Squares of spin sums for a Heisenberg magnet on a graph of six sites and ten bonds

Site i has spin sᵢ and spin vector Sᵢ (ħ = 1). Enclose the lowest eigenvalue E₀ of
  (a) H = 2S₁·S₂ + S₁·S₃ + S₂·S₄ + S₂·S₅ + S₃·S₄ + S₃·S₅ + S₃·S₆ + S₄·S₅ + S₄·S₆ + S₅·S₆, with all spins 2
  (b) H = S₁·S₂ + S₁·S₃ + S₂·S₄ + S₂·S₅ + S₃·S₄ + S₃·S₅ + S₃·S₆ + S₄·S₅ + S₄·S₆ + S₅·S₆, with all spins 7/2
  (c) H = 2S₁·S₂ + S₁·S₃ + 2S₂·S₄ + 2S₂·S₅ + S₃·S₄ + S₃·S₅ + 2S₃·S₆ + S₄·S₅ + S₄·S₆ + S₅·S₆, with all spins 3/2

Bounds are rounded outwards (lower ones down, upper ones up). Percentages come from the rounded numbers as printed, and those for product states are rounded up.

(a) Each Sᵢ² is a number, so any diagonal may be added to the matrix of couplings. The diagonal (3, 4, 2, 2, 2, 1) makes it positive semidefinite:
  2H + 3S₁² + 4S₂² + 2S₃² + 2S₄² + 2S₅² + S₆² = (1/3)(3S₁ + 2S₂ + S₃)² + (S₃ + S₄ + S₅ + S₆)² + (2/3)(−S₂ + S₃)² + (S₂ + S₄)² + (S₂ + S₅)².
So E₀ ≥ −[3·6 + 4·6 + 2·6 + 2·6 + 2·6 + 6]/2 = −42. Not every square can vanish:
  (−S₂ + S₃)² ≥ 4. With A = S₂ and B = S₃ it equals −(A + B)² + 2A² + 2B², which is least when A + B, A and B have the spins 4, 2 and 2.
This adds [(2/3)·4]/2, and E₀ ≥ −122/3 ≥ −40.6667.

For an upper bound, take coherent spins in a plane, with sites 1 to 6 at 0°, 180°, 180°, 0°, 0°, 180°. Each bond gives its coupling times sᵢsⱼ times a cosine. Leaving out any zeros, ⟨H⟩ = 8·(−1) + 4·(−1) + 4·(−1) + 4·(−1) + 4·(−1) + 4·(−1) + 4 + 4 + 4·(−1) + 4·(−1) = −28. For classical vectors of lengths sᵢ the same identity gives H ≥ −28, so this is a classical ground state.

To do better, take the state with
  S₁ + S₄ + S₅ (spin 6) and S₂ + S₃ + S₆ (spin 6) coupled to spin 0, with scalar product −42
In a group of sites at its largest spin p, Sᵢ acts as sᵢ/p times the group's spin, and an inner bond gives sᵢsⱼ. This gives ⟨H⟩ = 2·(−14/3) − 14/3 − 14/3 − 14/3 − 14/3 − 14/3 + 4 + 4 − 14/3 − 14/3 = −34.

Hence −40.6667 ≤ E₀ ≤ −34, a gap of 20% of the trial energy's depth below the spectrum's mean (at 0). Numerically (uncertified) E₀ ≈ −34.6446, so the lower bound has 90% of the slack.

(b) The diagonal (2, 3, 2, 2, 2, 1) makes the couplings positive semidefinite:
  2H + 2S₁² + 3S₂² + 2S₃² + 2S₄² + 2S₅² + S₆² = (1/2)(2S₁ + S₂ + S₃)² + (S₃ + S₄ + S₅ + S₆)² + (1/2)(−S₂ + S₃)² + (S₂ + S₄)² + (S₂ + S₅)².
So E₀ ≥ −[2·(63/4) + 3·(63/4) + 2·(63/4) + 2·(63/4) + 2·(63/4) + 63/4]/2 = −189/2 = −94.5. Also
  (2S₁ + S₂ + S₃)² ≥ 7. With A = S₁ and B = S₂ + S₃ it equals 2(A + B)² + 2A² − B², which is least when the spins are 5/2, 7/2 and 6.
  (−S₂ + S₃)² ≥ 7. With A = S₂ and B = S₃ it equals −(A + B)² + 2A² + 2B², which is least when the spins are 7, 7/2 and 7/2.
This adds [(1/2)·7 + (1/2)·7]/2, and E₀ ≥ −91.

For an upper bound, take coherent spins in a plane, with sites 1 to 6 at 0°, 180°, 180°, 0°, 0°, 180°. Then ⟨H⟩ = (49/4)·(−1) + (49/4)·(−1) + (49/4)·(−1) + (49/4)·(−1) + (49/4)·(−1) + (49/4)·(−1) + 49/4 + 49/4 + (49/4)·(−1) + (49/4)·(−1) = −147/2 = −73.5. For classical vectors the same identity gives H ≥ −147/2, so this is a classical ground state.

To do better, take the state with
  S₁ + S₄ + S₅ (spin 21/2) and S₂ + S₃ + S₆ (spin 21/2) coupled to spin 0, with scalar product −483/4
This gives ⟨H⟩ = −161/12 − 161/12 − 161/12 − 161/12 − 161/12 − 161/12 + 49/4 + 49/4 − 161/12 − 161/12 = −497/6 ≤ −82.8333.

Hence −91 ≤ E₀ ≤ −82.8333, a gap of 9.9% of the trial energy's depth below the spectrum's mean (at 0).

(c) The diagonal (3, 6, 3, 2, 2, 2) makes the couplings positive semidefinite:
  2H + 3S₁² + 6S₂² + 3S₃² + 2S₄² + 2S₅² + 2S₆² = (1/3)(3S₁ + 2S₂ + S₃)² + (1/2)(2S₃ + S₄ + S₅ + 2S₆)² + (2/3)(−S₂ + S₃)² + (2S₂ + S₄ + S₅)² + (1/2)(S₄ − S₅)².
So E₀ ≥ −[3·(15/4) + 6·(15/4) + 3·(15/4) + 2·(15/4) + 2·(15/4) + 2·(15/4)]/2 = −135/4 = −33.75. Also
  (−S₂ + S₃)² ≥ 3. With A = S₂ and B = S₃ it equals −(A + B)² + 2A² + 2B², which is least when the spins are 3, 3/2 and 3/2.
  (2S₂ + S₄ + S₅)² ≥ 3. With A = S₂ and B = S₄ + S₅ it equals 2(A + B)² + 2A² − B², which is least when the spins are 1/2, 3/2 and 2.
  (S₄ − S₅)² ≥ 3. With A = S₄ and B = S₅ it equals −(A + B)² + 2A² + 2B², which is least when the spins are 3, 3/2 and 3/2.
This adds [(2/3)·3 + 3 + (1/2)·3]/2, and E₀ ≥ −61/2 = −30.5.

For an upper bound, take coherent spins in a plane, with sites 1 to 6 at 0°, 210°, 150°, 30°, 30°, 270°. Then ⟨H⟩ = (9/2)·(−√3/2) + (9/4)·(−√3/2) + (9/2)·(−1) + (9/2)·(−1) + (9/4)·(−1/2) + (9/4)·(−1/2) + (9/2)·(−1/2) + 9/4 + (9/4)·(−1/2) + (9/4)·(−1/2) = −27/2 − 27√3/8 ≤ −19.3456. For classical vectors the same identity gives H ≥ −81/4, so no product state is more than 4.7% deeper.

To do better, take the state with
  S₂ + S₃ + S₆ (spin 9/2) and S₁ + S₄ + S₅ (spin 9/2) coupled to spin 0, with scalar product −99/4
This gives ⟨H⟩ = 2·(−11/4) − 11/4 + 2·(−11/4) + 2·(−11/4) − 11/4 − 11/4 + 2·(9/4) + 9/4 − 11/4 − 11/4 = −47/2 = −23.5.

Hence −30.5 ≤ E₀ ≤ −23.5, a gap of 30% of the trial energy's depth below the spectrum's mean (at 0). Numerically E₀ ≈ −25.4409, so the lower bound has 72% of the slack.